Local-energy lower bounds in the singlet M = 0⁺ sector of charges −1, −1, +5 with masses 1, 1, 0.5 in a plane

Particles 1, 2 and 3 have charges −1, −1, +5 and masses 1, 1, 0.5, and move in a continuous plane, with 1/r potentials. The first two are identical, with spin ½. With ħ = 1,
H = p₁²/2 + p₂²/2 + p₃² − 5/r₁ − 5/r₂ + 1/r₁₂,
where r₁ and r₂ are measured from particle 3 and p₃ = −p₁ − p₂.
The singlet M = 0⁺ sector has angular momentum 0, even parity under reflection and symmetry in the positions of 1 and 2. Its continuum starts at E∞ = −50/3, the 1s energy of the pair (1, 3), whose reduced mass is 1/3. Bound the bottom E₁ of its spectrum from below without knowing any higher level, with gaps relative to the binding energy B = E∞ − E₁.

Bounds and the final range are rounded outwards (lower ends down, upper ends up). Gaps come from the printed numbers.

Barta's inequality. Take φ = exp(−S), which needn't be normalizable. Writing ψ = φf gives ⟨H⟩ = ∫ |φ|² Σᵢ|∇ᵢf|²/(2mᵢ) + ⟨Hφ/φ⟩, so E₁ is at least the infimum of the local energy Hφ/φ = V + Σᵢ(ΔᵢS − |∇ᵢS|²)/(2mᵢ). The poles of the potential V cancel if S's slope in each distance is exactly that pair's reduced mass times its attraction, divided by ½ (in a plane), here (1/3) × 5/0.5 and −0.5 × 1/0.5. That gives S₀ = (10/3)r₁ + (10/3)r₂ − r₁₂ and, with θᵢ the angle at particle i,
Hφ/φ = −103/3 + (10/3) cos θ₁ + (10/3) cos θ₂ − (200/9) cos θ₃.
This is least on a straight line, since a stationary triangle would need all three cosines' coefficients to share a strict sign. With particle 1, 2 or 3 in the middle it is −509/9, −509/9 or −49/9, so E₁ ≥ −509/9. Dropping the repulsion and p₃² gives −100, which is worse. From above, 154 Hylleraas terms give E₁ ≤ −31.897, which sets the scale B ≈ 15.23.

Cubic corrections. Take S = S₀ + P/(ℓ² + r₁² + r₂²) with ℓ = 0.5, where the cubic P leaves those slopes unchanged wherever two particles meet. Hφ/φ is concave in P, so the best P solves a convex problem. Its terms were dropped one at a time, always the one least missed on a sample of triangles. The table admits them in the reverse order, and gives the best bound so far:
term added | E₁ ≥ | gap/B
r₁₂² | −509/9 | 1.6
(r₁³ + r₂³) | −46.6 | 0.97
(r₁ + r₂)(r₁r₂ − r₁₂²) | −46 | 0.93
[r₁r₂(r₁ + r₂ − r₁₂) + r₁₂(r₁² + r₂²)/2] | −45.2 | 0.87
r₁₂³ | −42.2 | 0.68
(r₁² + r₂²) | −41.7 | 0.64
With all the terms, ℓ = 0.06 gives −50.7, ℓ = 0.2 gives −45.2 and ℓ = 1 gives −43.2.

Certificates. Clearing denominators turns Hφ/φ − E into a polynomial of degree 11, and its Bernstein coefficients are checked to be nonnegative on boxes of size and shape that cover all triangles, however large. With P's coefficients rounded, which can cost a little,
P = 1.05r₁₂² − 0.995(r₁³ + r₂³) proves E₁ ≥ −46.7;
P = 0.99r₁₂² − 0.82(r₁³ + r₂³) − 0.32(r₁ + r₂)(r₁r₂ − r₁₂²) + 0.4[r₁r₂(r₁ + r₂ − r₁₂) + r₁₂(r₁² + r₂²)/2] proves E₁ ≥ −45.3;
P = 0.132(r₁² + r₂²) + 1.14r₁₂² − 1.71(r₁³ + r₂³) − 1.01r₁₂³ − 1.26(r₁ + r₂)(r₁r₂ − r₁₂²) + 2.01[r₁r₂(r₁ + r₂ − r₁₂) + r₁₂(r₁² + r₂²)/2] proves E₁ ≥ −41.84. On a few triangles, the local energy of S₀ compares as follows with that for the last P, whose three parts use the unrounded slopes:
r₁, r₂, r₁₂ | Hφ/φ for S₀ | S's three slopes | V | terms linear in S | quadratic term | Hφ/φ
0.2, 0.4, 0.2 | −56.6 | 3.43, 2.31, 0.505 | −32.5 | 38.5 | −41.2 | −35.2
0.2, 0.4, 0.6 | −5.4 | 3.15, 1.93, 1.72 | −35.8 | 19.4 | −20.1 | −36.5
0.2, 1, 1.2 | −5.4 | 3.59, 0.990, 1.05 | −29.2 | 28.4 | −19.6 | −20.4
0.4, 0.6, 0.8 | −23.6 | 2.74, 1.57, 1.52 | −19.6 | 5.7 | −20.1 | −34.0
0.4, 2, 2 | −33.0 | 3.73, 1.31, 0.612 | −14.5 | 15.3 | −25.8 | −25.0
0.6, 0.8, 1 | −29.7 | 2.61, 1.64, 1.25 | −13.58 | 4.17 | −19.45 | −28.86

What holds the cubic bound down at ℓ = 0.5. The dual optimum (uncertified) is a distribution over the triangles where Hφ/φ is least, here with r₁ ≤ r₂. Each row merges nearby triangles and shows the heaviest:
weight | r₁, r₂, r₁₂
33% | 0.305, 0.307, 0.520
29% | 0.165, 0.165, ≈ 0 (flat)
17% | ≈ 0, 0.230, 0.230 (flat)
15% | infinitely large, as 1.00 : 1.00 : ≈ 0 (flat)
6% | infinitely large, as ≈ 0 : 1.00 : 1.00 (flat)
< 1% | all others

Higher degrees. Take S = S₀ + P/(ℓ² + r₁² + r₂²)ⁿ, with P of degree 2n + 1 and ℓ from a coarse scan:
n | coefficients | ℓ | E₁ ≥ | gap/B | seconds
1 | 6 | 0.5 | −41.7 | 0.64 | 0.3
2 | 23 | 0.5 | −33.93 | 0.13 | 2
3 | 55 | 0.3 | −32.392 | 0.033 | 8
4 | 106 | 0.3 | −32.021 | 0.0081 | 30
So −32.021 ≤ E₁ ≤ −31.897. The binding energy lies between 15.230 and 15.355.